Lowest energy at 1 flux quantum per cell in a rectangular lattice with plane group p2mm

A spinless charge in the infinite plane has H = (−i∇ − A)² + V, with

V = 0.1 C₁ − 0.2 C₂ − 0.1 C₃
C₁ = cos y
C₂ = cos x cos y
C₃ = cos 2y

The coordinates are the phases bᵢ·r of the cell's reciprocal basis, so ∇² = ∂x² + 0.75∂y², with energies in units of ħ²b₁²/2m. Reciprocal vectors G = (h, j) have integer entries, and |G|² = h² + 0.75j². Lengths are in units of 1/b₁. The field B = curl A is uniform, and B times the cell's area is 2π × 1. Bound the bottom E₀ of the spectrum.

Bounds are rounded outwards (lower ones down, upper ones up) unless marked ≈, and the factors exp(−X/2) and √(1 − exp(−X)) below are rounded up. Percentages come from the printed numbers.

The cell's area is 4π²/√0.75, so B ≈ 0.1378322, and without V the Landau levels are (2n + 1)B. Term by term, V ≥ v = −(0.1×1 + 0.2×1 + 0.1×1) = −0.4. Hence E₀ ≥ B + v ≥ −0.2622. By the diamagnetic inequality, E₀ is also at least its value with no field, which plane waves put above −0.0152. To mix the two, let K = (−i∇ − A)² ≥ B and write H = 0.6K + (0.4K + V). The bracket is at least the bottom of −0.4∇² + V, which plane waves put above −0.0430. So E₀ ≥ 0.6B − 0.0430 ≥ 0.0396, better than either.

Let P project on the lowest Landau level. It turns a wave exp(iG·r) into exp(−X/2) times a unitary, with X = |G|²/2B. These are the waves of V and V²:

wave | G² | sum of coefficients' sizes ≤ | X | exp(−X/2) ≤
C₁ | 0.75 | 1 | 2.72 | 0.257
C₂ | 1.75 | 1 | 6.35 | 0.042
C₃ | 3 | 1 | 10.9 | 0.005
C₄ = cos x | 1 | 1 | 3.628 | 0.164
C₅ = cos 2x | 4 | 1 | 14.5 | 0.001
C₆ = cos x cos 2y | 4 | 1 | 14.5 | 0.001
C₇ = cos 3y | 6.75 | 1 | 24.5 | 0.001
C₈ = cos 2x cos 2y | 7 | 1 | 25.4 | 0.001
C₉ = cos x cos 3y | 7.75 | 1 | 28.1 | 0.001
C₁₀ = cos 4y | 12 | 1 | 43.5 | 0.001

So ‖PVP‖ ≤ 0.1×0.257 + 0.2×0.042 + 0.1×0.005 = 0.0346. Each wave leaks out of the level with amplitude √(1 − exp(−X)), so the squared coupling to higher levels is at most (0.1×0.967 + 0.2×1 + 0.1×1)² ≤ 0.1574. It's also at most ‖PV²P‖, and
V² = 0.02 − 0.01 C₁ + 0.02 C₂ + 0.015 C₃ − 0.02 C₄ + 0.01 C₅ − 0.02 C₆ − 0.01 C₇ + 0.01 C₈ + 0.02 C₉ + 0.005 C₁₀
makes that at most 0.02 + 0.01×0.257 + 0.02×0.042 + 0.015×0.005 + 0.02×0.164 + 0.01×0.001 + 0.02×0.001 + 0.01×0.001 + 0.01×0.001 + 0.02×0.001 + 0.005×0.001 ≤ 0.0269. The two blocks of H are at least B − 0.0346 ≥ 0.10323 and 3B + v ≥ 0.01349. The 2×2 matrix with that diagonal and squared coupling 0.0269 gives E₀ ≥ −0.1117, which is no improvement. From above, the level's Gaussian state damps each wave by exp(−X). Centred at (1, 1)π, where C₁ ≈ −1.00, C₂ ≈ 1.00 and C₃ ≈ 1.00, it gives E₀ ≤ 0.1309.

The unitaries for (1, 0) and (0, 1) commute up to exp(±2πi × 1), so they reduce to plain phases exp(iθ₁) and exp(iθ₂). Now let P keep N levels. At each θ, Ritz's method gives an upper bound. Any E < (2N + 1)B + v is a lower one if no eigenvalue falls below it on subtracting [PV²P − (PVP)²]/[(2N + 1)B + v − E] (Schur). The best state's energy is stationary in θ, so a grid of half-spacing δ misses it by at most ½Σ|V(G)|(|h| + |j|)²δ² ≈ 0.650δ², an allowance that the lower bounds include.

N | (2N + 1)B + v | E₀ ≥ | E₀ ≤ | width/(B − E₀) | allowance for θ | time
1 | 0.01 | −0.1016 | 0.1034 | 427% | 0.0022 | 1.7 s
2 | 0.29 | 0.0238 | 0.1034 | 166% | 0.0022 | 1.4 s
4 | 0.84 | 0.0747 | 0.0991 | 51% | 0.00024 | 2.0 s
8 | 1.94 | 0.0881 | 0.0948 | 14% | 2.7×10⁻⁵ | 3.0 s
32 | 8.56 | 0.089745 | 0.089775 | 0.062% | 2.7×10⁻⁵ | 4.8 s

So 0.089745 ≤ E₀ ≤ 0.089775, and the lattice lowers the energy by between 0.048057 and 0.048088. The table's percentages take B − E₀ as 0.048057. The lowest level's upper bound alone finds 72% of the proved 0.048057. At other fields:

flux quanta | B | E₀ | B − E₀
0 | 0 | [−0.0152, −0.0151] | [0.0151, 0.0152]
1 | 0.1378322 | [0.089745, 0.089775] | [0.048057, 0.048088]
2 | 0.27566 | [0.2016, 0.2019] | [0.0737, 0.0741]